Certified correlations of the spin-(½, 1, 1) Heisenberg AB₂ chain

Each cell n ∈ ℤ has spins aₙ, bₙ and cₙ of lengths ½, 1 and 1 (ħ = 1), and

H = Σₙ [aₙ·bₙ + aₙ·cₙ + bₙ·aₙ₊₁ + cₙ·aₙ₊₁].

Bound the mean of O = aₙ·aₙ₊₁, averaged over n, in every ground state, and then other correlations.

Bounds are rounded outwards (lower ones down, upper ones up). Widths come from the printed bounds.

The spectrum of O runs from −0.75 to 0.25. A matrix-product state of bond dimension χ = 32 has energy at most U = −2.4742 per cell. A ground state of H is a trial state for H + tΣₙO, so if that operator's energy is at least L(t), then t⟨O⟩ ≥ L(t) − U.

For t = 0.5, that operator is the sum of the translates of

K = 0.1 a₁·b₁ + 0.9 a₂·b₂ + 0.1 a₁·c₁ + 0.9 a₂·c₂ + b₁·a₂ + c₁·a₂ + 0.5 a₁·a₂.

The lowest sectors of K begin at −1.950 for total spin 2, −2.387 for 3 and −2.38902 for 4. So ⟨O⟩ ≥ (−2.390 + 2.4742)/0.5 ≥ 0.168.

Averaged over translations, any state's density matrix on the consecutive sites a₁, b₁, c₁, a₂, b₂, c₂, a₃, b₃ (written a₁…b₃) has equal marginals on its first and last five spins. Minimizing the energy over all such matrices, at round values of t picked with hindsight from the optimization below, gives:

t | L(t) | ⟨O⟩
−5 | −3.699 | ≤ 0.245
−2 | −2.962 | ≤ 0.244
−1 | −2.720 | ≤ 0.246
0.5 | −2.378 | ≥ 0.192
1 | −2.278 | ≥ 0.196
2 | −2.122 | ≥ 0.176

With t optimized for each side, and shown rounded, the interval closes as follows. Each row rests on separate certificates, which are not printed. At infinite t, H drops out, which leaves a bound on O alone, such as an end of its spectrum. Widths are fractions of the operator's spectral range.

best cluster tried of each length, by L(0) | L(0) | best t (lower, upper) | ⟨O⟩ | width | time
a₁…a₂ | −3.00001 | 3.0, −∞ | 0.074 to 0.25 | 18% | 0.08 s
a₁…c₂ | −2.50001 | 0.70, −∞ | 0.178 to 0.25 | 7.2% | 0.3 s
b₁…b₃ | −2.490 | 0.7226, −5.2 | 0.179 to 0.247 | 6.8% | 0.5 s
a₁…b₃ | −2.486 | 0.80, −1.9 | 0.197 to 0.244 | 4.7% | 2 s

Without any U, a₁…b₃ allows −0.501 to 0.25; with U = −1.99999 (χ = 1), −0.029 to 0.25; with U = −2.362 (χ = 2), 0.120 to 0.25.

The same method bounds other means. The last two columns, from the density matrix that gives L(0) and from the trial state, are uncertified.

operator | spectral range | proved on a₁…b₃ | width | at L(0) | trial state
aₙ·bₙ | 1.5 | −0.684 to −0.552 | 8.8% | −0.620 | −0.619
bₙ·cₙ | 3 | 0.954 to 1 | 1.5% | 0.993 | 1.000
(bₙ·cₙ)² | 3 | 1 to 1.017 | 0.57% | 1.000 | 1.000
cₙ·bₙ₊₁ | 3 | 0.913 to 0.994 | 2.7% | 0.977 | 0.954
aₙ·aₙ₊₁ | 1 | 0.197 to 0.244 | 4.7% | 0.224 | 0.206
aₙ·bₙ₊₁ | 1.5 | −0.487 to −0.335 | 10% | −0.419 | −0.393
cₙ·bₙ₊₂ | 3 | 0.813 to 0.995 | 6.1% | 0.978 | 0.903
aₙ·aₙ₊₂ | 1 | 0.067 to 0.245 | 18% | 0.199 | 0.160

These averages over n have consequences. The spins aₙ and bₙ are entangled for at least some n, as −0.552 < −0.5, the limit for separable states.